Four estimates tested against bounds for the Bose–Hubbard model on a graph of six sites and 14 bonds

The bonds ⟨ij⟩ are 1–2, 1–3, 1–4, 1–5, 2–3, 2–4, 2–5, 2–6, 3–4, 3–5, 3–6, 4–5, 4–6, 5–6. N bosons have H = −Σ t(bᵢ†bⱼ + bⱼ†bᵢ) + Σ U nᵢ(nᵢ − 1)/2. On which side of the lowest eigenvalue E₀ do the usual estimates from three moments of a state φ fall?
  (a) N = 3; t = 1; U = 2; φ is built from a configuration of lowest energy
  (b) N = 3; t = 1; U = −1; φ is built from a configuration of lowest energy

Bounds are rounded outwards (lower ones down, upper ones up), while estimates and Ritz values are rounded to the nearest. Percentages come from the rounded numbers as printed.

(a) Use the symmetric wavefunction ψ of the N positions, labelled by the sites' occupations. A hop from a site with n bosons then carries a factor n. No off-diagonal element is positive, so by Perron–Frobenius some ground state is nonnegative and has every symmetry. Up to the site permutations (2 3 4 5), (1 6) and (2 3), the amplitudes (with their weights) are ψ₁ on 300000 (2), ψ₂ on 210000 (24), ψ₃ on 200001 (6), ψ₄ on 120000 (24), ψ₅ on 111000 (72), ψ₆ on 110001 (24), ψ₇ on 030000 (4), ψ₈ on 021000 (36), ψ₉ on 011100 (24). The weight w counts the configurations that share an amplitude, times N!/Π nᵢ!. H is symmetric for the squared norm Σ wψ², and ⟨H⟩ = Σ wψ(Hψ)/Σ wψ². On the amplitudes, H acts as
  (Hψ)₁ = 6ψ₁ − 12ψ₂
  (Hψ)₂ = −ψ₁ − ψ₂ − ψ₃ − 2ψ₄ − 6ψ₅
  (Hψ)₃ = −4ψ₂ + 2ψ₃ − 8ψ₆
  (Hψ)₄ = −2ψ₂ + 2ψ₄ − 6ψ₅ − 2ψ₆ − ψ₇ − 3ψ₈
  (Hψ)₅ = −2ψ₂ − 2ψ₄ − 4ψ₅ − 2ψ₆ − 2ψ₈ − 2ψ₉
  (Hψ)₆ = −2ψ₃ − 2ψ₄ − 6ψ₅ − 3ψ₆
  (Hψ)₇ = −6ψ₄ + 6ψ₇ − 9ψ₈
  (Hψ)₈ = −2ψ₄ − 4ψ₅ − ψ₇ − 2ψ₈ − 4ψ₉
  (Hψ)₉ = −6ψ₅ − 6ψ₈ − 3ψ₉

φ = (0, 0, 0, 0, 1, 0, 0, 0, 0) has Hφ = (0, −6, 0, −6, −4, −6, 0, −4, −6) and H²φ = (72, 42, 72, 48, 72, 54, 72, 60, 66). Its means of H, H² and H³ are −288/72, 5184/72, −59616/72, so its energy is η = −4, with variance σ² = 56 and third central moment κ = −92. In the span of φ and Hφ, the Ritz values are η + y ± √(y² + σ²) with y = κ/(2σ²), here −135/28 ± √(529/784 + 56) ≈ −12.350, 2.707, and φ's squared overlap with the lower state is p = [1 + y/√(y² + σ²)]/2 ≈ 0.445.

For any positive ψ, the lowest level is a weighted average of the entry-by-entry ratios Hψ/ψ, as the overlap of ψ with that nonnegative ground state shows. So the least ratio is a lower bound (Barta), while ⟨H⟩ is an upper bound. ψ = (22, 34, 31, 40, 47, 42, 35, 47, 55) gives Hψ = (−276, −449, −410, −530, −624, −550, −453, −617, −729), with ratios of about −12.55, −13.21, −13.23, −13.25, −13.28, −13.10, −12.94, −13.13, −13.25. The least gives E₀ ≥ −624/47 ≥ −13.2766, and ⟨H⟩ = (−12144 − 366384 − 76260 − 508800 − 2111616 − 554400 − 63420 − 1043964 − 962280)/(968 + 27744 + 5766 + 38400 + 159048 + 42336 + 4900 + 79524 + 72600) ≤ −13.2145.

Hence −13.2766 ≤ E₀ ≤ −13.2145, a gap of 0.47% of the trial energy's depth below the best unsymmetrized configuration (at 0). Numerically (uncertified) E₀ ≈ −13.2150, so the lower bound has over 99% of the slack.

Set against that enclosure, the estimates from φ (with the Ritz values and p unrounded) are
  Weinstein, η − σ: −11.483, above E₀
  Temple, η − σ²/(β − η) with the upper Ritz value for β: −12.350, above E₀
  Davidson, which multiplies the lower Ritz value's gain on η by 2 − p: −16.980, below E₀
  connected moments, η − σ⁴/κ: 30.087, above E₀
Temple's formula has returned the lower Ritz value, an upper bound: it needs a β that is at most the second level. Weinstein's interval η ± σ always holds some level, but here not the lowest.

(b) Now
  (Hψ)₁ = −3ψ₁ − 12ψ₂
  (Hψ)₂ = −ψ₁ − 4ψ₂ − ψ₃ − 2ψ₄ − 6ψ₅
  (Hψ)₃ = −4ψ₂ − ψ₃ − 8ψ₆
  (Hψ)₄ = −2ψ₂ − ψ₄ − 6ψ₅ − 2ψ₆ − ψ₇ − 3ψ₈
  (Hψ)₅ = −2ψ₂ − 2ψ₄ − 4ψ₅ − 2ψ₆ − 2ψ₈ − 2ψ₉
  (Hψ)₆ = −2ψ₃ − 2ψ₄ − 6ψ₅ − 3ψ₆
  (Hψ)₇ = −6ψ₄ − 3ψ₇ − 9ψ₈
  (Hψ)₈ = −2ψ₄ − 4ψ₅ − ψ₇ − 5ψ₈ − 4ψ₉
  (Hψ)₉ = −6ψ₅ − 6ψ₈ − 3ψ₉

φ = (1, 0, 0, 0, 0, 0, 0, 0, 0) has Hφ = (−3, −1, 0, 0, 0, 0, 0, 0, 0) and H²φ = (21, 7, 4, 2, 2, 0, 0, 0, 0). Its means of H, H² and H³ are −6/2, 42/2, −294/2, so η = −3, with σ² = 12 and κ = −12. The Ritz values are −7/2 ± √(1/4 + 12) ≈ −7.000, 0.000, and p ≈ 0.429.

ψ = (30, 29, 24, 34, 31, 26, 49, 40, 37) gives Hψ = (−438, −424, −348, −499, −456, −380, −711, −589, −537), with ratios of about −14.6, −14.62, −14.5, −14.68, −14.71, −14.62, −14.51, −14.725, −14.51. The least gives E₀ ≥ −14.725, and ⟨H⟩ = (−26280 − 295104 − 50112 − 407184 − 1017792 − 237120 − 139356 − 848160 − 476856)/(1800 + 20184 + 3456 + 27744 + 69192 + 16224 + 9604 + 57600 + 32856) ≤ −14.6566.

Hence −14.725 ≤ E₀ ≤ −14.6566, a gap of 0.59% of the trial energy's depth below the best unsymmetrized configuration (at −3). Numerically E₀ ≈ −14.6571, so the lower bound has over 99% of the slack.

Set against that enclosure, the estimates from φ (with the Ritz values and p unrounded) are
  Weinstein: −6.464, above E₀
  Temple: −7.000, above E₀
  Davidson: −9.286, above E₀
  connected moments: 9.000, above E₀